One electron on the bare nuclei of C₄H₅BO₃ (SMILES OB(O)c1ccoc1)

The 13 nuclei of C₄H₅BO₃ are fixed by this idealized Z-matrix, in bohr and degrees:
O1
B2 O1 2.75
O3 B2 2.75 O1 120
C4 B2 2.95 O1 120 O3 180
C5 C4 2.6 B2 127 O1 180
C6 C5 2.6 C4 106 B2 180
O7 C6 2.5 C5 110 C4 0
C8 O7 2.5 C6 109 C5 0
H9 O1 1.85 B2 105 O3 −90
H10 O3 1.85 B2 105 O1 90
H11 C5 2.05 C4 127 B2 0
H12 C6 2.05 C5 126 C4 180
H13 C8 2.05 C4 126 B2 0
One nonrelativistic electron in ℝ³ has H = −½Δ − Σ Zᵢ/rᵢ in atomic units. We enclose the deepest levels of this ion, C₄H₅BO₃⁵⁷⁺.

Bounds are rounded outwards (lower ones down, upper ones up). Percentages come from the printed numbers.

Near a nucleus Z, the other 12 attract by Φ + U₁ + U₂ + …, where the multipole Uₗ has the angular mean square (Mₗrˡ)²/(2l+1), so M₁ is the field. Its 1s level should be near e = −Z²/2 − Φ. Distances are shown rounded, but all sums use them unrounded.
O1: Φ = 5/2.75 + 8/4.76 + 6/4.94 + 6/7.39 + 6/9.03 + 8/8.34 + 6/5.90 + 1/1.85 + 1/5.48 + 1/8.35 + 1/11.1 + 1/5.54 ≈ 9.279, so e ≈ −41.279. The fields, 0.66 from B2, 0.35 from O3, 0.29 from H9, 0.25 from C4 and 8 more, combine to M₁ = 1.54; M₂ = 0.286 and M₃ = 0.153.
O3: Φ = 8/4.76 + 5/2.75 + 6/4.94 + 6/5.90 + 6/8.41 + 8/9.08 + 6/7.42 + 1/5.48 + 1/1.85 + 1/5.58 + 1/10.0 + 1/8.34 ≈ 9.255, so e ≈ −41.255. The fields, 0.66 from B2, 0.35 from O1, 0.29 from H10, 0.25 from C4 and 8 more, combine to M₁ = 1.54; M₂ = 0.288 and M₃ = 0.153.
O7: Φ = 8/8.34 + 5/7.03 + 8/9.08 + 6/4.17 + 6/4.18 + 2×6/2.5 + 1/8.82 + 1/9.64 + 1/6.15 + 1/4.02 + 1/4.05 ≈ 11.101, so e ≈ −43.101. The fields, 0.96 from C6, 0.96 from C8, 0.34 from C4, 0.34 from C5 and 8 more, combine to M₁ = 2.11; M₂ = 0.516 and M₃ = 0.257.

Cutting space into disjoint balls and their exterior, with Neumann conditions, lowers every level. For a nucleus alone in a ball of radius d, the slopes of hydrogen's regular s and p solutions at Zd give floors, in units of Z²: O (d = 0.7) has its first two levels above −0.503×64 and −0.181×64; C (d = 0.7) has no level under −0.522×36; B (d = 0.8) has no level under −0.53×25; H (d = 0.5) has no level under −3.056. In C4's ball the others attract by at most Σ Z/(distance − 0.7) ≈ 2×8/4.24 + 5/2.25 + 6/1.9 + 6/3.45 + 8/3.47 + 6/1.94 + 2×1/4.94 + 1/3.47 + 1/5.44 + 1/3.49, which rounds up to 17.5. The exterior's potential is harmonic, so it is lowest on some ball's surface. For each ball, here are that attraction, the floors under its first two levels, and the floor under the potential on its surface.
ball | others | first | second | surface
O1, O3 | 11.2 | −43.4 | −22.8 | −22.7
B2 | 17.4 | −30.7 | – | −23.7
C4 | 17.5 | −36.3 | – | −26.1
C5 | 15.8 | −34.6 | – | −24.4
C6 | 15.4 | −34.2 | – | −24.0
O7 | 14.0 | −46.2 | −25.6 | −25.5
C8 | 16.4 | −35.2 | – | −25.0
H9 (the worst H) | 14.3 | −17.4 | – | −16.3
So at most 3 levels lie under ρ = −36.3, set by C4's first level, and the ground energy is at least −46.2, against −1682 for the united atom. The balls tried give no ρ a full hartree above the 1s levels of B and C, so those aren't enclosed.

With that count, Temple's lower bound lies about σ²/(−36.3 − e) under the energy of a trial function with variance σ². A plain 1s has σ² ≈ M₁²/Z² + 9M₂²/2Z⁴ + 45M₃²/Z⁶. The factor 1 + Σ Uₗ(1/(lZ²) + r/((l+1)Z)), over l ≤ L, cancels those multipoles and gains about 9M₁²/4Z⁴ + 15M₂²/2Z⁶ + 525M₃²/8Z⁸.
O1: σ² ≈ 1.54²/64 + 0.286²/910 + 0.153²/5825 ≈ 0.037, and with every remainder bounded it is at most 0.037, costing 0.037/4.98 = 0.0074. Polarizing gains 0.0013 + 2.3×10⁻⁶ + 9.2×10⁻⁸, and leaves σ² ≤ 0.00015, 1.9×10⁻⁵, 1.4×10⁻⁵ for L = 1, 2, 3.
O3: σ² ≈ 1.54²/64 + 0.288²/910 + 0.153²/5825 ≈ 0.037, and with every remainder bounded it is at most 0.037, costing 0.037/4.96 = 0.0075. Polarizing gains 0.0013 + 2.4×10⁻⁶ + 9.2×10⁻⁸, and leaves σ² ≤ 0.00015, 1.9×10⁻⁵, 1.4×10⁻⁵ for L = 1, 2, 3.
O7: σ² ≈ 2.11²/64 + 0.516²/910 + 0.257²/5825 ≈ 0.070, and with every remainder bounded it is at most 0.070, costing 0.070/6.80 = 0.010. Polarizing gains 0.0024 + 7.6×10⁻⁶ + 2.6×10⁻⁷, and leaves σ² ≤ 0.00040, 5.9×10⁻⁵, 4.5×10⁻⁵ for L = 1, 2, 3.

Lehmann's method treats the 3 functions together: if (H−λ)(H−ρ) is negative on the span of m of them, m levels lie between λ and ρ. Terms between sites are bounded by Cauchy–Schwarz. This and Ritz's upper bounds take 0.3 s of interval arithmetic. The table has each level's enclosure without polarization, its widths before rounding as L grows, and the best enclosure.
level | near | L=0 | widths at L=1, 2, 3 | best | width/Φ
1 | O7 | [−43.111, −43.100] | 6×10⁻⁵, 8×10⁻⁶, 6×10⁻⁶ | [−43.102984, −43.102977] | 6×10⁻⁵%
2 | O1 | [−41.2868, −41.2792] | 3×10⁻⁵, 3×10⁻⁶, 2×10⁻⁶ | [−41.280583, −41.280580] | 3×10⁻⁵%
3 | O3 | [−41.2627, −41.2551] | 3×10⁻⁵, 3×10⁻⁶, 2×10⁻⁶ | [−41.256464, −41.256461] | 3×10⁻⁵%

The O levels spread over at least 1.84, from O7 up to O3. To more digits O7's e is in [−43.1005246, −43.1005245], so level 1 lies between 0.00245 and 0.00246 below it. The balls' −46.2 was 7.2% too low.